Certified correlations of the spin-(1, ½) Heisenberg ladder with second-neighbour leg bonds

Each cell n ∈ ℤ has spins aₙ and bₙ of lengths 1 and ½ (ħ = 1), and

H = Σₙ [aₙ·aₙ₊₁ + bₙ·bₙ₊₁ + 1.5 aₙ·bₙ + aₙ·aₙ₊₂ + bₙ·bₙ₊₂].

Bound the mean of O = bₙ·bₙ₊₁, averaged over n, in every ground state, and then other correlations.

Bounds, including those on probabilities, are rounded outwards (lower ones down, upper ones up). Widths and probabilities come from the printed bounds.

The spectrum of O runs from −0.75 to 0.25. A matrix-product state of bond dimension χ = 48 has energy at most U = −2.8526 per cell. A ground state of H is a trial state for H + tΣₙO, so if that operator's energy is at least L(t), then t⟨O⟩ ≥ L(t) − U.

For t = 2, that operator is the sum of the translates of

K = 0.5 a₁·a₂ + 0.5 a₂·a₃ + 1.5 b₁·b₂ + 1.5 b₂·b₃ + 0.5 a₁·b₁ + 0.5 a₂·b₂ + 0.5 a₃·b₃ + a₁·a₃ + b₁·b₃.

The lowest sectors of K begin at −3.8984 for total spin ½, −3.483 for 3/2 and −1.779 for 5/2. So ⟨O⟩ ≥ (−3.899 + 2.8526)/2 ≥ −0.524.

Averaged over translations, any state's density matrix on the consecutive sites b₁, a₂, b₂, a₃, b₃, a₄, b₄, a₅, b₅ (written b₁…b₅) has equal marginals on its first and last seven spins. Minimizing the energy over all such matrices, at round values of t picked with hindsight from the optimization below, gives:

t | L(t) | ⟨O⟩
−10 | −4.075 | ≤ 0.123
−5 | −3.202 | ≤ 0.070
−2 | −3.111 | ≤ 0.130
1 | −3.236 | ≥ −0.384
2 | −3.389 | ≥ −0.269
5 | −4.644 | ≥ −0.359

With t optimized for each side, and shown rounded, the interval closes as follows. Each row rests on separate certificates, which are not printed. Widths are fractions of the operator's spectral range.

best cluster tried of each length, by L(0) | L(0) | best t (lower, upper) | ⟨O⟩ | width | time
a₁…b₃ | −3.427 | 3.026, −7.4 | −0.356 to 0.115 | 47% | 0.08 s
a₁…a₄ | −3.368 | 2.43, −7.0 | −0.311 to 0.089 | 40% | 0.2 s
a₁…b₄ | −3.368 | 2.26, −7.2 | −0.291 to 0.082 | 37% | 0.5 s
b₁…b₅ | −3.153 | 2.09, −5.7 | −0.268 to 0.069 | 34% | 3 s

Without any U, b₁…b₅ allows −0.468 to 0.25; with U = −1.99999 (χ = 1), −0.468 to 0.196; with U = −2.41 (χ = 2), −0.445 to 0.137; with U = −2.604 (χ = 4), −0.375 to 0.109; with U = −2.732 (χ = 8), −0.323 to 0.089.

The same method bounds other means. The last two columns, from the density matrix that gives L(0) and from the trial state, are uncertified.

operator | spectral range | proved on b₁…b₅ | width | at L(0) | trial state
aₙ·aₙ₊₁ | 3 | −0.692 to 0.103 | 27% | −0.193 | −0.303
bₙ·bₙ₊₁ | 1 | −0.268 to 0.069 | 34% | −0.059 | −0.085
aₙ·bₙ | 1.5 | −0.994 to −0.256 | 49% | −0.765 | −0.824
aₙ·aₙ₊₂ | 3 | −1.950 to −0.613 | 45% | −1.428 | −0.999
bₙ·bₙ₊₂ | 1 | −0.487 to −0.007 | 48% | −0.324 | −0.230
bₙ·aₙ₊₁ | 1.5 | −0.366 to 0.396 | 51% | 0.081 | 0.121
aₙ·bₙ₊₁ | 1.5 | −0.365 to 0.401 | 51% | 0.069 | 0.120
bₙ·aₙ₊₂ | 1.5 | 0.079 to 0.5 | 28% | 0.448 | 0.372
aₙ·bₙ₊₂ | 1.5 | 0.056 to 0.5 | 30% | 0.468 | 0.370

These averages over n have consequences. The spins aₙ and bₙ add up to ½ with mean probability 50.4 to 99.6%. The signs of ⟨aₙ·aₙ₊₁⟩, ⟨bₙ·bₙ₊₁⟩, ⟨bₙ·aₙ₊₁⟩ and ⟨aₙ·bₙ₊₁⟩ stay open.